The magnetization curve of the spin-(½, 1) Heisenberg comb

Each cell n ∈ ℤ has spins aₙ and bₙ of lengths ½ and 1 (ħ = 1), and

H = H₀ − h Sᶻ_total, with H₀ = Σₙ [aₙ·aₙ₊₁ + 1.5 aₙ·bₙ].

Bound M, the ground state's Sᶻ per cell, for h ≥ 0.

Bounds on energies, M and h are rounded outwards (lower ones down, upper ones up). Widths come from the printed bounds.

Let e(h) be the ground-state energy per cell. At h = 1.2, the translates of

K = 0.5 a₁·a₂ + 0.5 a₂·a₃ + 0.22 a₁·b₁ + 1.06 a₂·b₂ + 0.22 a₃·b₃ − 0.2 aᶻ₁ − 0.8 aᶻ₂ − 0.2 aᶻ₃ − 0.24 bᶻ₁ − 0.72 bᶻ₂ − 0.24 bᶻ₃

add up to H. The lowest sectors of K begin at −1.927 for total Sᶻ = ½ (48 states), −2.151 for 3/2 (35), −2.149 for 5/2 (18) and −2.071 for 7/2 (6). So e(1.2) ≥ −2.151.

Below, L ≤ e comes in the same way from clusters of up to seven spins, with the best added operator that cancels between translates. These are separate certificates, which are not printed, and L(1.2) = −2.1365 improves on the bound from K. A matrix-product state with ⟨H₀⟩ ≤ ε and magnetization m (both rounded safely) gives e ≤ U = ε − hm, rounded up. Reversing all spins shows that M ≥ 0 for h > 0. A ground state at h is a trial state at h′, so (h′ − h)M ≤ U(h) − L(h′), and the best h′ on each side gives the last column. A cluster certificate proves M = 1.5 for h > 3.862.

h | ε | m | U | L | proved M
0 | −1.6057 | 0 | −1.6057 | −1.6148 | within ±0.27
0.3 | −1.5347 | 0.5 | −1.6847 | −1.6865 | 0.23 to 0.51
0.6 | −1.5347 | 0.5 | −1.8347 | −1.8365 | 0.4940 to 0.5030
0.9 | −1.5347 | 0.5 | −1.9847 | −1.9865 | 0.4970 to 0.5060
1.2 | −1.5347 | 0.5 | −2.1347 | −2.1365 | 0.498 to 0.591
1.5 | −1.2942 | 0.668 | −2.2962 | −2.312 | 0.53 to 0.84
1.8 | −1.0178 | 0.8373 | −2.5249 | −2.547 | 0.70 to 1.01
2.1 | −0.8273 | 0.9356 | −2.792 | −2.826 | 0.81 to 1.06
2.4 | −0.6738 | 1.004 | −3.0834 | −3.125 | 0.89 to 1.11
2.7 | −0.5238 | 1.0629 | −3.3936 | −3.427 | 0.94 to 1.18
3 | −0.352 | 1.1231 | −3.7213 | −3.748 | 0.99 to 1.25
3.3 | −0.1354 | 1.1918 | −4.0683 | −4.096 | 1.06 to 1.31
3.6 | 0.1803 | 1.283 | −4.4385 | −4.468 | 1.15 to 1.38
3.9 | 1 | 1.5 | −4.85 | −4.85 | 1.5

The trial energy −1.5347 − 0.5h exceeds L(0.3) by at most 0.0018 and L(1.2) by at most 0.0018, so 0.5 − 0.0018/(h − 0.3) ≤ M ≤ 0.5 + 0.0018/(1.2 − h) in between. For 0.525 ≤ h ≤ 0.975, this keeps M within 0.492 to 0.508, where 1/2 is 1/3 of saturation. The trial state at h = 0.3 has, averaged over n, ⟨aᶻₙ⟩ = −0.102, ⟨bᶻₙ⟩ = 0.603, ⟨aₙ·aₙ₊₁⟩ = −0.104 and ⟨aₙ·bₙ⟩ = −0.954.

At h = 0.9, the rows 0.3 and 1.2 give (−1.6865 + 1.9847)/0.6 ≤ M ≤ (−1.9847 + 2.1365)/0.3. That interval depends on the cluster (a run of sites in the order a₁, b₁, a₂, …) as follows.

best of up to three clusters of each length, by the sum of both L | L(0.3) | L(1.2) | M(0.9) | width, as a part of saturation | time
a₁b₁a₂ | −1.774 | −2.258 | 0.35 to 0.92 | 38% | 0.08 s
a₁…b₂ | −1.75 | −2.2 | 0.39 to 0.72 | 22% | 0.1 s
a₁…a₃ | −1.697 | −2.144 | 0.479 to 0.531 | 3.5% | 0.2 s
b₁…a₄ | −1.69 | −2.14 | 0.491 to 0.518 | 1.8% | 0.5 s
first table (up to 7 spins) | −1.6865 | −2.1365 | 0.4970 to 0.5060 | 0.60% | 3 s

The rounded table can't prove an exactly flat plateau, but it limits how wide one can be. A state of magnetization M has ⟨H₀⟩ ≥ L + hM for every row of the first table. To be a ground state it must lie at or below every trial energy, which is possible only between the fields listed here for chosen values of M.

M | ⟨H₀⟩ ≥ | lowest h | highest h
0 | −1.6148 | 0 | (−1.5347 + 1.6148)/0.5 ≤ 0.17
1/2 | −1.5365 | (−1.5365 + 1.6057)/0.5 ≥ 0.13 | (−1.2942 + 1.5365)/(0.668 − 0.5) ≤ 1.45
1 | −0.725 | (−0.725 + 1.0178)/(1 − 0.8373) ≥ 1.79 | (−0.352 + 0.725)/(1.1231 − 1) ≤ 3.04